Two-electron density-matrix bounds for the methaniminium ion (H₂CNH₂⁺), (8e, 8o)

The model geometry is planar C2v, with these bond lengths in Å: C–N 1.28; C–H1, C–H2 1.09; N–H3, N–H4 1.02. Angles: H1–C–N 120°, H3–N–C 122°. H is the Coulomb Hamiltonian of 8 electrons in the 8 natural orbitals of a ¹A₁ CASSCF/cc-pVDZ solution, with 4 inner orbitals (3 a₁, 1 b₂) kept full. This finite model is defined by its integrals in double precision, and its lower bounds say nothing about the continuum.

Orbitals (C2v labels; main atomic weights):
1 (a₁): σ(C–N, N–H); N 2s 58%, C 2p 20%
2 (b₂): σ(N–H); N 2p 64%, H3/H4 1s 34%
3 (a₁): σ(C–N); N 2p 59%, H3/H4 1s 18%
4 (b₁): π(C–N); N 2p 68%, C 2p 32%
5 (b₁): π*(C–N); C 2p 60%, N 2p 29%, non-valence 11%
6 (a₁): σ*(C–N, N–H); H3/H4 1s 54%, N 2p 23%
7 (b₂): σ*(N–H); H3/H4 1s 58%, N 2p 30%, non-valence 10%
8 (a₁): σ*(C–N); C 2p 31%, N 2s 28%, C 2s 19%

The determinant Φ with occupations |22220000⟩ lies at −94.3924 hartree. E is H's lowest singlet eigenvalue, in millihartree (mEh) from there, and −E will be called the correlation energy. How closely does each positivity condition bound E, and what does it forbid?

Energy bounds are rounded outwards (lower ones down, upper ones up). The gaps and percentages that follow come from the printed numbers, and are rounded down where marked ≥.

⟨H⟩ is linear in the one- and two-electron density matrices (the moments), so its minimum under conditions that every state obeys is a lower bound, here certified in interval arithmetic. The minimizing moments are called the optimum. With annihilators a, occupations n = a†a and their total N, ⟨B†B⟩ ≥ 0 for any linear combination B of monomials aa (D), a†a† (Q) or a†a (G). For aaa (T1) or a†aa (T2), the three-electron terms cancel in ⟨B†B + BB†⟩ ≥ 0. The moments are spin-invariant, and obey the sum rules ⟨X(N − 8)⟩ = ⟨XS_z⟩ = 0 for X = 1 or a†a. So the 8 electrons form 10 singlet and 18 triplet pairs, as do the 8 holes. The 352 distinct moments fill blocks of these sizes.
operators | A₁ | A₂ | B₁ | B₂
D, Q, spin 0 | 16 | 4 | 8 | 8
D, Q, spin 1 | 8 | 4 | 8 | 8
G, spin 0 | 24 | 8 | 16 | 16
G, spin 1 | 24 | 8 | 16 | 16
T1, spin 1/2 | 52 | 32 | 42 | 42
T1, spin 3/2 | 12 | 16 | 14 | 14
T2, spin 1/2 | 160 | 96 | 128 | 128
T2, spin 3/2 | 64 | 48 | 56 | 56

H couples Φ by V = 166 mEh to a function with occupations |22202000⟩ that lies Δ = 994 above it, so those two alone reach about Δ/2 − √(V² + Δ²/4) = −27. Full CI (492 ¹A₁ functions) gives a state Ψ with the leading weights |22220000⟩ 0.946, |22202000⟩ 0.017, |12211001⟩ 0.0046, |21120110⟩ 0.0043, |20220020⟩ 0.0036, |22111100⟩ 0.0035 and occupations 1.985, 1.978, 1.978, 1.948, 0.052, 0.020, 0.020, 0.019. Ψ proves E ≤ −120.503 and is numerically exact, so a lower bound's gap to that is its own slack. Among cheaper upper bounds, CISD (51 functions) gives −114.4, CISDT (159 functions) gives −114.6 and CISDTQ (333 functions) gives −120.372.

In the ladder, Pauli caps each spin orbital at one electron. An eigenvalue is the least value of a condition's mean square over B with coefficients of norm 1, and the last column has those below −10⁻⁵ of the next two conditions, at each optimum.
conditions | E ≥ | gap | gap over −E | seconds | eigenvalues
D | −4433 | 4312.497 | 3579% | 0.1 | Q −2.8, G −11
D+Pauli | −2580 | 2459.497 | 2041% | 0.1 | Q −1.0, G −4.3
DQ | −775 | 654.497 | 543% | 0.1 | G −1.5, T1 −0.23
DG | −139.23 | 18.727 | 16% | 0.3 | Q −0.031, T1 −0.029
DQG | −134.85 | 14.347 | 12% | 0.3 | T1 −0.0074, T2 −0.011
DQG+T1 | −124.60 | 4.097 | 3.4% | 0.7 | T2 −0.0016
DQG+T2 | −120.925 | 0.422 | 0.35% | 3.3 | –
DQG+T1+T2 | −120.925 | 0.422 | 0.35% | 3.4 | –

D alone lets orbital 1 [σ(C–N, N–H)] hold 3.82 electrons, and Pauli closes 43% of the D gap.

The D+Pauli optimum violates Q, for example on orbitals 1 [σ(C–N, N–H)] and 3 [σ(C–N)]. Take B₁ = a†₁↑a†₁↓ and B₂ = a†₃↑a†₃↓.
rounded mean of | Ψ | D+Pauli
B₁†B₁ = (1−n₁↑)(1−n₁↓) = 1 − n₁↑ − n₁↓ + n₁↑n₁↓ | 0.002 | 1.264
B₂†B₂ = (1−n₃↑)(1−n₃↓) = 1 − n₃↑ − n₃↓ + n₃↑n₃↓ | 0.003 | 1.156
B₁†B₂ = a₁↓a₁↑a†₃↑a†₃↓ = a†₃↑a†₃↓a₁↓a₁↑ | 0.002 | −2.195
In the last column the cross term's size exceeds the Cauchy–Schwarz limit √(1.264×1.156) = 1.209. For B = B₁ + B₂, ⟨B†B⟩ = 1.264 + 1.156 − 2×2.195 = −1.970, against 0.009 in Ψ. In all, Q closes 73% of the D+Pauli gap. Imposing this 2×2 block alone gives E ≥ −2471, or 6.0% of the gain from Q. All of Q on these 2 orbitals gives E ≥ −2277, or 17% of that gain.

The DQ optimum violates G, for example on orbitals 1 [σ(C–N, N–H)] and 2 [σ(N–H)]. Take B₁ = a†₂↓a₁↓ and B₂ = a†₁↑a₂↑.
rounded mean of | Ψ | DQ
B₁†B₁ = n₁↓(1−n₂↓) = n₁↓ − n₁↓n₂↓ | 0.010 | −0.021
B₂†B₂ = (1−n₁↑)n₂↑ = n₂↑ − n₁↑n₂↑ | 0.007 | −0.021
B₁†B₂ = a†₁↓a₂↓a†₁↑a₂↑ = a†₁↑a†₁↓a₂↓a₂↑ | 0.002 | −0.057
The last column's −0.021 for B₁ is already impossible, and the cross term makes it worse. For B = B₁ + B₂, ⟨B†B⟩ = −0.021 − 0.021 − 2×0.057 = −0.156, against 0.021 in Ψ. In all, G closes 98% of the DQ gap. Imposing this 2×2 block alone gives E ≥ −769, or 0.9% of the gain from G. All of G on these 2 orbitals gives E ≥ −768, or 1.1% of that gain.

The DG optimum violates Q, for example on orbitals 2 [σ(N–H)], 4 [π(C–N)] and 5 [π*(C–N)]. Take B₁ = a†₅↑a†₅↓, B₂ = a†₄↑a†₄↓ and B₃ = a†₂↑a†₂↓.
rounded mean of | Ψ | DG
B₁†B₁ = (1−n₅↑)(1−n₅↓) = 1 − n₅↑ − n₅↓ + n₅↑n₅↓ | 0.967 | 0.966
B₂†B₂ = (1−n₄↑)(1−n₄↓) = 1 − n₄↑ − n₄↓ + n₄↑n₄↓ | 0.018 | 0.022
B₃†B₃ = (1−n₂↑)(1−n₂↓) = 1 − n₂↑ − n₂↓ + n₂↑n₂↓ | 0.005 | 0.006
B₁†B₂ = a₅↓a₅↑a†₄↑a†₄↓ = a†₄↑a†₄↓a₅↓a₅↑ | −0.131 | −0.143
B₁†B₃ = a₅↓a₅↑a†₂↑a†₂↓ = a†₂↑a†₂↓a₅↓a₅↑ | −0.004 | −0.017
B₂†B₃ = a₄↓a₄↑a†₂↑a†₂↓ = a†₂↑a†₂↓a₄↓a₄↑ | 0.001 | −0.012
For B = B₁ + 5B₂ + 4B₃, the last column gives ⟨B†B⟩ = 0.966 + 25×0.022 + 16×0.006 − 10×0.143 − 8×0.017 − 40×0.012 = −0.434, against 0.195 in Ψ. In all, Q closes 23% of the DG gap. Imposing this 3×3 block alone gives E ≥ −138.99, or 5.5% of the gain from Q. All of Q on these 3 orbitals gives E ≥ −138.99, or 5.5% of that gain.

The DQG optimum violates T1, for example on orbitals 1 [σ(C–N, N–H)], 2 [σ(N–H)] and 7 [σ*(N–H)]. Take B₁ = a₂↑a₁↓a₁↑ and B₂ = a₇↓a₇↑a₂↑ (braces are anticommutators).
rounded mean of | Ψ | DQG
{B₁†, B₁} = n₁↑n₁↓n₂↑ + (1−n₁↑)(1−n₁↓)(1−n₂↑) = 1 − n₁↑ − n₁↓ − n₂↑ + n₁↑n₁↓ + n₁↑n₂↑ + n₁↓n₂↑ | 0.9774 | 0.9826
{B₂†, B₂} = n₂↑n₇↑n₇↓ + (1−n₂↑)(1−n₇↑)(1−n₇↓) | 0.0017 | 0.0011
{B₁†, B₂} = [n₂↑ + (1−n₂↑)]a†₁↑a†₁↓a₇↓a₇↑ = a†₁↑a†₁↓a₇↓a₇↑ | −0.0146 | −0.0506
In the last column the cross term's size exceeds the Cauchy–Schwarz limit √(0.9826×0.0011) = 0.0329. For B = B₁ + 14B₂, ⟨B†B + BB†⟩ = 0.9826 + 196×0.0011 − 28×0.0506 = −0.2186, against 0.9018 in Ψ. In all, T1 closes 71% of the DQG gap. Imposing this 2×2 block alone gives E ≥ −134.76, or 0.9% of the gain from T1. All of T1 on these 3 orbitals gives E ≥ −134.73, or 1.2% of that gain.

The DQG optimum violates T2, for example on orbitals 1 [σ(C–N, N–H)], 3 [σ(C–N)], 6 [σ*(C–N, N–H)] and 8 [σ*(C–N)]. Take B₁ = a†₆↓a₃↑a₁↑, B₂ = a†₁↓a₈↑a₃↑ and B₃ = a†₁↓a₆↑a₁↑.
rounded mean of | Ψ | DQG
{B₁†, B₁} = n₁↑n₃↑(1−n₆↓) + (1−n₁↑)(1−n₃↑)n₆↓ = n₆↓ + n₁↑n₃↑ − n₁↑n₆↓ − n₃↑n₆↓ | 0.9767 | 0.9824
{B₂†, B₂} = (1−n₁↓)n₃↑n₈↑ + n₁↓(1−n₃↑)(1−n₈↑) | 0.0081 | 0.0050
{B₃†, B₃} = n₁↑(1−n₁↓)n₆↑ + (1−n₁↑)n₁↓(1−n₆↑) | 0.0059 | 0.0044
{B₁†, B₂} = −[n₃↑ + (1−n₃↑)]a†₁↑a†₁↓a₈↑a₆↓ = −a†₁↑a†₁↓a₈↑a₆↓ | −0.0037 | 0.0252
{B₁†, B₃} = [n₁↑ + (1−n₁↑)]a†₁↓a†₃↑a₆↓a₆↑ = a†₁↓a†₃↑a₆↓a₆↑ | −0.0221 | −0.0400
{B₂†, B₃} = [(1−n₁↓) + n₁↓]a†₃↑a†₈↑a₆↑a₁↑ = a†₃↑a†₈↑a₆↑a₁↑ | 0.0047 | 0.0044
For B = B₁ − 9B₂ + 10B₃, the last column gives ⟨B†B + BB†⟩ = 0.9824 + 81×0.0050 + 100×0.0044 − 18×0.0252 − 20×0.0400 − 180×0.0044 = −0.2182, against 1.0014 in Ψ. In all, T2 closes 97% of the DQG gap. Imposing this 3×3 block alone gives E ≥ −134.73, or 0.9% of the gain from T2. All of T2 on these 4 orbitals gives E ≥ −132.62, or 16% of that gain.

The DQG+T1 optimum violates T2, for example on orbitals 1 [σ(C–N, N–H)], 2 [σ(N–H)], 3 [σ(C–N)], 4 [π(C–N)] and 5 [π*(C–N)]. Take B₁ = a†₃↓a₅↑a₃↑, B₂ = a†₁↓a₅↑a₁↑, B₃ = a†₂↓a₅↑a₂↑ and B₄ = a†₄↓a₅↑a₄↑.
rounded mean of | Ψ | DQG+T1
{B₁†, B₁} = n₃↑(1−n₃↓)n₅↑ + (1−n₃↑)n₃↓(1−n₅↑) = n₃↓ − n₃↑n₃↓ + n₃↑n₅↑ − n₃↓n₅↑ | 0.008366 | 0.008556
{B₂†, B₂} = n₁↑(1−n₁↓)n₅↑ + (1−n₁↑)n₁↓(1−n₅↑) | 0.006817 | 0.006938
{B₃†, B₃} = n₂↑(1−n₂↓)n₅↑ + (1−n₂↑)n₂↓(1−n₅↑) | 0.006003 | 0.006106
{B₄†, B₄} = n₄↑(1−n₄↓)n₅↑ + (1−n₄↑)n₄↓(1−n₅↑) | 0.002294 | 0.002409
{B₁†, B₂} = [n₅↑ + (1−n₅↑)]a†₁↓a†₃↑a₃↓a₁↑ = a†₁↓a†₃↑a₃↓a₁↑ | −0.001346 | −0.001249
{B₁†, B₃} = [n₅↑ + (1−n₅↑)]a†₂↓a†₃↑a₃↓a₂↑ = a†₂↓a†₃↑a₃↓a₂↑ | −0.001724 | −0.002035
{B₁†, B₄} = [n₅↑ + (1−n₅↑)]a†₃↑a†₄↓a₄↑a₃↓ = a†₃↑a†₄↓a₄↑a₃↓ | −0.001480 | −0.001826
{B₂†, B₃} = [n₅↑ + (1−n₅↑)]a†₁↑a†₂↓a₂↑a₁↓ = a†₁↑a†₂↓a₂↑a₁↓ | −0.001387 | −0.001580
{B₂†, B₄} = [n₅↑ + (1−n₅↑)]a†₁↑a†₄↓a₄↑a₁↓ = a†₁↑a†₄↓a₄↑a₁↓ | −0.002137 | −0.002503
{B₃†, B₄} = [n₅↑ + (1−n₅↑)]a†₂↑a†₄↓a₄↑a₂↓ = a†₂↑a†₄↓a₄↑a₂↓ | −0.000858 | −0.000980
For B = 3B₁ + 4B₂ + 3B₃ + 8B₄, the last column gives ⟨B†B + BB†⟩ = 9×0.008556 + 16×0.006938 + 9×0.006106 + 64×0.002409 − 24×0.001249 − 18×0.002035 − 48×0.001826 − 24×0.001580 − 64×0.002503 − 48×0.000980 = −0.002264, against 0.039593 in Ψ. In all, T2 closes 90% of the DQG+T1 gap. Imposing this 4×4 block alone gains next to nothing. All of T2 on these 5 orbitals gains next to nothing.

The optima's moments, here and above, are uncertified. In this selection, n with no arrow counts both spins, and S is an orbital's spin.
rounded mean of | Ψ | DQG+T1+T2 | DQG+T1 | DQG | DQ
n₁ | 1.985 | 1.984 | 1.984 | 1.978 | 1.821
n₂ | 1.978 | 1.978 | 1.977 | 1.976 | 1.820
n₃ | 1.978 | 1.978 | 1.977 | 1.976 | 1.821
n₄ | 1.948 | 1.948 | 1.946 | 1.942 | 1.822
n₅ | 0.052 | 0.052 | 0.054 | 0.058 | 0.178
n₆ | 0.020 | 0.020 | 0.022 | 0.024 | 0.180
n₇ | 0.020 | 0.020 | 0.021 | 0.024 | 0.180
n₈ | 0.019 | 0.019 | 0.021 | 0.022 | 0.179
a†₅↑a†₅↓a₄↓a₄↑ | −0.131 | −0.131 | −0.132 | −0.136 | −0.315
a†₇↑a†₇↓a₂↓a₂↑ | −0.062 | −0.062 | −0.063 | −0.070 | −0.321
a†₆↑a†₆↓a₃↓a₃↑ | −0.045 | −0.045 | −0.047 | −0.044 | −0.215
S₄·S₅ | −0.008 | −0.008 | −0.008 | −0.007 | 0.000
S₂·S₇ | −0.005 | −0.005 | −0.005 | −0.004 | −0.002

So −120.925 ≤ E ≤ −120.503. CISD provably holds at least 114.4/134.85 ≥ 84.8% of the correlation energy by DQG, and 114.4/120.925 ≥ 94.6% by DQG+T1+T2.